A sum of squares for the ionic Hubbard model on a star with four arms

The operator cᵢσ removes an electron of spin σ, with nᵢσ = c†ᵢσcᵢσ and nᵢ = nᵢ↑ + nᵢ↓. Summing over both spins, over all sites and over the bonds 1–2, 1–3, 1–4, 1–5, H = −Σ t(c†ᵢσcⱼσ + h.c.) + Σ U nᵢ↑nᵢ↓ + Σ ε nᵢ. There are N particles. Enclose the lowest eigenvalue E₀ for
  t = 1; U = −2; ε = −3 on site 1 and 0 elsewhere; N = 2

Bounds are rounded outwards (lower ones down, upper ones up). Unless stated otherwise, percentages come from the rounded numbers as printed.

The aim is to write the energy as a constant plus squares A†A, whose means cannot be negative. H is unchanged by complex conjugation, ↑ ↔ ↓ and the site permutations (2 3 4 5) and (2 3). Average the ground state over the group that these generate, and write ≃ between operators that then have equal means. Then H ≃ −6n₁↑ − 16c†₁↑c₂↑ − 2n₁↑n₁↓ − 8n₂↑n₂↓. Take
  A₁ = n₁↑ − 5n₁↓ − 2n₃↓ − 2n₄↑ + 21c†₁↓c₄↓ (a G condition, as squares of one-body operators are called)
    A₁†A₁ = n₁↑ + 25n₁↓ + 4n₃↓ + 4n₄↑ + 441n₄↓ − 10n₁↑n₁↓ − 4n₁↑n₃↓ − 4n₁↑n₄↑ + 20n₁↓n₃↓ + 20n₁↓n₄↑ − 441n₁↓n₄↓ + 8n₃↓n₄↑ − (105c†₁↓c₄↓ − 21n₁↑c†₁↓c₄↓ + 42n₃↓c†₁↓c₄↓ + 42n₄↑c†₁↓c₄↓ + h.c.) ≃ 26n₁↑ + 449n₂↑ − 210c†₁↑c₂↑ − 10n₁↑n₁↓ − 425n₁↑n₂↑ + 16n₁↑n₂↓ + 8n₂↑n₃↓ + 42n₁↑c†₁↓c₂↓ − 84n₂↑c†₁↑c₃↑ − 84n₂↑c†₁↓c₂↓
  A₂ = 6n₁↑ + n₂↑ + 10n₂↓ − 11n₄↓ − 3c†₂↓c₁↓ + c†₄↓c₁↓ − c†₅↓c₁↓ − 6n₁↑n₁↓
    A₂†A₂ = 36n₁↑ + 11n₁↓ + n₂↑ + 100n₂↓ + 121n₄↓ − 36n₁↑n₁↓ + 12n₁↑n₂↑ + 120n₁↑n₂↓ − 132n₁↑n₄↓ − 9n₁↓n₂↓ − n₁↓n₄↓ − n₁↓n₅↓ + 20n₂↑n₂↓ − 22n₂↑n₄↓ − 220n₂↓n₄↓ − 12n₁↑n₁↓n₂↑ − 120n₁↑n₁↓n₂↓ + 132n₁↑n₁↓n₄↓ − (30c†₁↓c₂↓ + 11c†₁↓c₄↓ + 18n₁↑c†₁↓c₂↓ − 6n₁↑c†₁↓c₄↓ + 6n₁↑c†₁↓c₅↓ − 3n₁↓c†₂↓c₄↓ + 3n₁↓c†₂↓c₅↓ − n₁↓c†₄↓c₅↓ + 3n₂↑c†₁↓c₂↓ − n₂↑c†₁↓c₄↓ + n₂↑c†₁↓c₅↓ − 10n₂↓c†₁↓c₄↓ + 10n₂↓c†₁↓c₅↓ − 33n₄↓c†₁↓c₂↓ − 11n₄↓c†₁↓c₅↓ + h.c.) ≃ 47n₁↑ + 222n₂↑ − 82c†₁↑c₂↑ − 36n₁↑n₁↓ + n₁↑n₂↑ − 12n₁↑n₂↓ + 20n₂↑n₂↓ − 220n₂↑n₃↑ − 22n₂↑n₃↓ − 36n₁↑c†₁↓c₂↓ + 2n₁↑c†₂↑c₃↑ + 88n₂↑c†₁↑c₃↑ − 6n₂↑c†₁↓c₂↓
  A₃ = c†₂↑c₁↓ − 5c†₂↑c₂↓ (a G condition)
    A₃†A₃ = n₁↓ + 25n₂↓ − n₁↓n₂↑ − 25n₂↑n₂↓ − (5c†₁↓c₂↓ − 5n₂↑c†₁↓c₂↓ + h.c.) ≃ n₁↑ + 25n₂↑ − 10c†₁↑c₂↑ − n₁↑n₂↓ − 25n₂↑n₂↓ + 10n₂↑c†₁↓c₂↓
  (Σn − 2) ≃ −2 + 2n₁↑ + 8n₂↑, whose mean is 0
Let W = A₁†A₁ + A₂†A₂ + 9A₃†A₃ − 112(Σn − 2), and compare it with the energy term by term:
operator | coefficient in W | in 24H
c†₁↑c₂↑ | −210 − 82 + 9·(−10) = −382 | −384
n₁↑n₁↓ | −10 − 36 = −46 | −48
n₂↑n₂↓ | 20 + 9·(−25) = −205 | −192
n₁↑ | 26 + 47 + 9 − 112·2 = −142 | −144
n₁↑n₂↓ | 16 − 12 + 9·(−1) = −5 | 0
n₁↑n₂↑ | −425 + 1 = −424 | 0
n₁↑c†₁↓c₂↓ | 42 − 36 = 6 | 0
n₂↑ | 449 + 222 + 9·25 − 112·8 = 0 | 0
n₂↑n₃↓ | 8 − 22 = −14 | 0
n₂↑c†₁↑c₃↑ | −84 + 88 = 4 | 0
n₂↑c†₁↓c₂↓ | −84 − 6 + 9·10 = 0 | 0
n₂↑n₃↑ | −220 | 0
n₁↑c†₂↑c₃↑ | 2 | 0
1 | −112·(−2) = 224 | 0
So 24H ≃ W − 224 − 2n₁↑ − 2c†₁↑c₂↑ − 2n₁↑n₁↓ + 424n₁↑n₂↑ + 5n₁↑n₂↓ + 13n₂↑n₂↓ + 220n₂↑n₃↑ + 14n₂↑n₃↓ − 6n₁↑c†₁↓c₂↓ − 2n₁↑c†₂↑c₃↑ − 4n₂↑c†₁↑c₃↑. As ⟨W⟩ ≥ 0 and products of n's have means in [0, 1] and the other terms in [−½, ½], E₀ ≥ (−224 − 2 − 1 − 2 − 3 − 1 − 2)/24 = −235/24 ≥ −9.7917.

For an upper bound, fill the orbital (4, 1, 1, 1, 1) with both spins. Then γᵢⱼ = ⟨c†ᵢcⱼ⟩ for one spin is the sum of vᵢvⱼ/|v|² over the orbitals v, so γ₁₁ = 4/5, γ₂₂ = γ₃₃ = γ₄₄ = γ₅₅ = 1/20, γ₁₂ = γ₁₃ = γ₁₄ = γ₁₅ = 1/5. By Wick's theorem, ⟨nᵢnⱼ⟩ = γᵢᵢγⱼⱼ − γᵢⱼ², without the last term for opposite spins, so ⟨n₁↑n₁↓⟩ = 16/25, ⟨n₂↑n₂↓⟩ = ⟨n₃↑n₃↓⟩ = ⟨n₄↑n₄↓⟩ = ⟨n₅↑n₅↓⟩ = 1/400. This gives −16·(1/5) = −16/5 from the hopping, −2·(16/25) − 8·(1/400) = −13/10 from the interaction and −6·(4/5) = −24/5 from the site terms. So ⟨H⟩ = −93/10 = −9.3.

Hence −9.7917 ≤ E₀ ≤ −9.3, a gap of 15% of the energy that the trial state gains by hopping (3.2). Numerically (uncertified) E₀ ≈ −9.4440, so the lower bound has 71% of the slack. Of the unrounded lower bound's slack in the ground state, in shares rounded to add up, the squares in turn hold 3%, 16%, 1%, and the leftover terms 80%.